A particle in a dodecomino with three partitions

A · · · ·
B C D · ·
E F G · ·
H I J K L

A to L are unit squares. Walls of zero thickness stand between C and F, between E and F and between E and H. Bound the lowest eigenvalue λ of the continuum −∇² in the lettered region, with ψ = 0 on its walls. Which shared edges matter most to the lower bound?

Bounds are rounded outwards (lower ones down, upper ones up). Gaps, losses and percentages come from the printed bounds.

Enlarging the region lowers λ, so the enclosing 5×4 box gives λ ≥ π²(1/25 + 1/16) ≥ 1.011. Rounding it into a disc of the same area 12 also lowers it (Faber–Krahn), so λ ≥ 2.4048²π/12 ≥ 1.514. Along a wall-to-wall chord of length ℓ, the kinetic energy is at least π²/ℓ² per unit probability. Summed over the axis-parallel chords through a point, 1/ℓ² is 1/25 + 1/9 = 34/225 in J; 1/9 + 1/9 = 2/9 in B and D; 1/25 + 1/4 = 29/100 in I; 1/9 + 1/4 = 13/36 in G; 1/4 + 1/4 = 1/2 in F; 1/25 + 1 = 26/25 in H, K and L; and no less in A, C and E. So λ ≥ 34π²/225 ≥ 1.491.

The inscribed 2×2 rectangle FGIJ gives λ ≤ π²/2 ≤ 4.935. A better trial state mixes the normalized ground states of three rectangles, each extended by zero: u₁ on FGIJ (2×2, level 4.935), u₂ on HIJKL (5×1, level 10.27) and u₃ on DGJ (1×3, level 10.97). Where they overlap, (∫uᵢuⱼ, ∫∇uᵢ·∇uⱼ) is (0.442, 1.27) for u₁u₂; (0.486, 1.74) for u₁u₃; (0.202, 0.302) for u₂u₃. These are rounded to the safe side, and ψ = 10u₁ + 2u₂ + u₃ has ∫ψ² ≥ 133.208 and ∫|∇ψ|² ≤ 632.358, so λ ≤ 4.748.

Hersch's method gives each shared edge its own number p, and adds p∫ψ² over that edge to the energy on one side and −p∫ψ² on the other, which changes nothing in total. Each square then separates into intervals with these Robin coefficients at their ends (∞ at walls), and λ is at least the lowest square's level. The table gives each interval's two coefficients and its ground state, with rounded constants and coordinates measured within the square, and adds up the exact levels, each rounded down.

square | x ends: ground state | y ends: ground state | level ≥
A | (∞, ∞): sin(πx) | (−2.4, ∞): sinh(2.36(1−y)) | 9.86 − 5.56 = 4.30
B | (∞, −0.8): sin(0.759x) | (2.4, 2.4): cos(1.84y − 0.92) | 0.57 + 3.36 = 3.93
C | (0.8, −2.4): cosh(2.42x + 0.34) | (∞, ∞): sin(πy) | −5.86 + 9.86 = 4.00
D | (2.4, ∞): sin(2.36(1−x)) | (−1.5, ∞): sinh(1.29(1−y)) | 5.58 − 1.66 = 3.92
E | (∞, ∞): sin(πx) | (∞, −2.4): sinh(2.36y) | 9.86 − 5.56 = 4.30
F | (∞, −0.4): sin(1.26x) | (0, ∞): cos(πy/2) | 1.59 + 2.46 = 4.05
G | (0.4, ∞): sin(1.79(1−x)) | (−0.2, 1.5): sin(0.829(1−y) + 0.50) | 3.20 + 0.68 = 3.88
H | (∞, −2.4): sinh(2.36x) | (∞, ∞): sin(πy) | −5.56 + 9.86 = 4.30
I | (2.4, 0.1): sin(1.19x + 0.46) | (∞, 0): sin(πy/2) | 1.42 + 2.46 = 3.88
J | (−0.1, 2.4): sin(1.06(1−x) + 0.42) | (∞, 0.2): sin(1.69y) | 1.12 + 2.85 = 3.97
K | (−2.4, 2.4): exp(−2.4x) | (∞, ∞): sin(πy) | −5.76 + 9.86 = 4.10
L | (−2.4, ∞): sinh(2.36(1−x)) | (∞, ∞): sin(πy) | −5.56 + 9.86 = 4.30

Hence λ ≥ 3.88, set by G and I. Subdividing tightens this. Each row below uses the optimal p on its grid for the lower bound, and Rayleigh–Ritz with piecewise biquadratic functions for the upper one. Graded parts grow as 1:3:5:… from both ends.

parts per side | numbers p | functions | lower | upper | gap/upper | time
1 | 12 | 25 | 3.96 | 4.41 | 10% | 5 ms
2 equal | 72 | 145 | 4.07 | 4.33 | 6.0% | 10 ms
4 equal | 336 | 673 | 4.17 | 4.30 | 3.0% | 20 ms
8 equal | 1440 | 2881 | 4.226 | 4.289 | 1.5% | 90 ms
8 graded | 1440 | 2881 | 4.253 | 4.282 | 0.68% | 0.1 s
16 graded | 5952 | 11905 | 4.2709 | 4.2794 | 0.20% | 0.5 s

The certificate's 3.88 closes 86% of the gap between Faber–Krahn's 1.514 and the upper bound 4.2794.

The undivided squares give 3.960 with optimal p. Here one edge at a time is held at p = 0, a plain Neumann cut, and the others are re-optimized.

edge | size of its best p | λ ≥ | loss
H–I | 2.47 | 3.586 | 0.374
J–K | 2.43 | 3.602 | 0.358
D–G | 1.49 | 3.642 | 0.318
C–D | 2.41 | 3.796 | 0.164
F–G | 0.37 | 3.819 | 0.141
G–J | 0.13 | 3.947 | 0.013
F–I | 0.08 | 3.954 | 0.006
K–L | 2.47 | 3.958 | 0.002
A–B or B–E | 2.47 | 3.959 | 0.001
B–C | 0.82 | 3.959 | 0.001
I–J | 0.02 | 3.960 | <0.001